Li²⁺ in a spherical cavity with a harmonic potential: hypervirial bounds

In atomic units, H = −½∇² − 3/r + ½r² acts in the 3D continuum region r < 2, with ψ = 0 at r = 2. Use moments of the density to locate E, the second level with ℓ = 1, and its force on the wall at r = R = 2, meaning −∂E/∂R at fixed potential. Levels are counted within that sector.

Bounds, including intermediate ones, are rounded outwards (lower ones down, upper ones up). Gaps come from the printed numbers.

With r = 2x and e = 8E, u = r × (radial function) obeys −u″ + Qu = eu, where Q = 2/x² − 12/x + 16x². Let ∫u² dx = 1 and w = u′(1)². For g(0) = 0, the commutator with g∂ + ∂g gives ⟨Dg⟩ = g(1)w, where Dg = ½g‴ + 2(e − Q)g′ − Q′g. So
  g = x: w = 2e + 12⟨1/x⟩ − 64⟨x²⟩
  g = x²: w = 4e⟨x⟩ − 4⟨1/x⟩ + 36 − 96⟨x³⟩
  g = x³: w = 6e⟨x²⟩ − 5 + 60⟨x⟩ − 128⟨x⁴⟩
  g = x⁴: w = 8e⟨x³⟩ + 84⟨x²⟩ − 160⟨x⁵⟩
  g = x⁵: w = 10e⟨x⁴⟩ + 14⟨x²⟩ + 108⟨x³⟩ − 192⟨x⁶⟩
  g = x⁶: w = 12e⟨x⁵⟩ + 40⟨x³⟩ + 132⟨x⁴⟩ − 224⟨x⁷⟩
  g = x⁷: w = 14e⟨x⁶⟩ + 81⟨x⁴⟩ + 156⟨x⁵⟩ − 256⟨x⁸⟩
  g = x⁸: w = 16e⟨x⁷⟩ + 140⟨x⁵⟩ + 180⟨x⁶⟩ − 288⟨x⁹⟩
If Dg > 0 inside and g(1) ≤ 0, the two sides have opposite signs, so no level has that e. Dg is linear in e, so checking two energies excludes all between. The windows below are placed knowing the levels, from local-energy bounds.

g = x + 2x² − 225x³ + 1265x⁴ − 2839x⁵ + 3139x⁶ − 1716x⁷ + 373x⁸ has g(1) = 0 and
  x·Dg = e(2x + 8x² − 1350x³ + 10120x⁴ − 28390x⁵ + 37668x⁶ − 24024x⁷ + 5968x⁸) + 4 + 1197x − 13500x² + 66450x³ − 181244x⁴ + 304152x⁵ − 417876x⁶ + 612228x⁷ − 703136x⁸ + 439296x⁹ − 107424x¹⁰.
At e = 9 that is 4 + 1215x − 13428x² + 54300x³ − 90164x⁴ + 48642x⁵ − 78864x⁶ + 396012x⁷ − 649424x⁸ + 439296x⁹ − 107424x¹⁰, which stays above 0.4 on 0 < x < 1, coming closest near x = 0.58.
At e = 16 that is 4 + 1229x − 13372x² + 44850x³ − 19324x⁴ − 150088x⁵ + 184812x⁶ + 227844x⁷ − 607648x⁸ + 439296x⁹ − 107424x¹⁰, which stays above 0.41 on 0 < x < 1, coming closest near x = 0.71.
This excludes 9 ≤ e ≤ 16.

g = x + 2x² − 27x³ − 311x⁴ + 2204x⁵ − 5308x⁶ + 6150x⁷ − 3499x⁸ + 788x⁹ has g(1) = 0 and
  x·Dg = e(2x + 8x² − 162x³ − 2488x⁴ + 22040x⁵ − 63696x⁶ + 86100x⁷ − 55984x⁸ + 14184x⁹) + 4 + 207x − 1620x² + 4668x³ + 25520x⁴ − 199050x⁵ + 519300x⁶ − 879628x⁷ + 1349744x⁸ − 1574400x⁹ + 1007712x¹⁰ − 252160x¹¹.
At e = 20 that is 4 + 247x − 1460x² + 1428x³ − 24240x⁴ + 241750x⁵ − 754620x⁶ + 842372x⁷ + 230064x⁸ − 1290720x⁹ + 1007712x¹⁰ − 252160x¹¹, which stays above 0.51 on 0 < x < 1, coming closest near x = 0.61.
At e = 25 that is 4 + 257x − 1420x² + 618x³ − 36680x⁴ + 351950x⁵ − 1073100x⁶ + 1272872x⁷ − 49856x⁸ − 1219800x⁹ + 1007712x¹⁰ − 252160x¹¹, which stays above 0.63 on 0 < x < 1, coming closest near x = 0.26.
This excludes 20 ≤ e ≤ 25.

Local-energy bounds show that the second level is the only one between e = 25 and 64, with the next Δ ≈ 55.5 higher. For each degree of g, linear programs extend chains of excluded windows inwards from those two values until the steps become small, each aimed part of the way to the known level and checked exactly. On what is left, any g with g(1) = 1 puts w between the extremes of Dg.
degree | new windows | e ≥ | e ≤ | gap/Δ | w ≥ | w ≤ | seconds
4 | 0 | 25 | 64 | 0.70 | – | – | 0.03
6 | 0 | 25 | 64 | 0.70 | – | – | 0.06
8 | 0 | 25 | 64 | 0.70 | – | – | 0.08
10 | 2 | 33 | 64 | 0.56 | – | – | 0.1
12 | 16 | 35.5 | 36.6 | 0.020 | 78.5 | 80.7 | 0.5
14 | 11 | 35.95 | 36.07 | 0.0022 | 79.36 | 79.59 | 0.6
16 | 15 | 35.9980 | 36.0039 | 1.1e-4 | 79.454 | 79.467 | 0.9
The best of these give 4.49975 ≤ E ≤ 4.50049, and the force w/(2R³) = w/16 lies between 4.96587 and 4.96669.

The eigenfunction has e ≈ 36.00, ⟨1/x⟩ ≈ 2.516, ⟨x⟩ ≈ 0.5424 and ⟨x²⟩ ≈ 0.3552 (uncertified), so the first relation reads w ≈ 72.00 + 30.19 − 22.73 ≈ 79.5.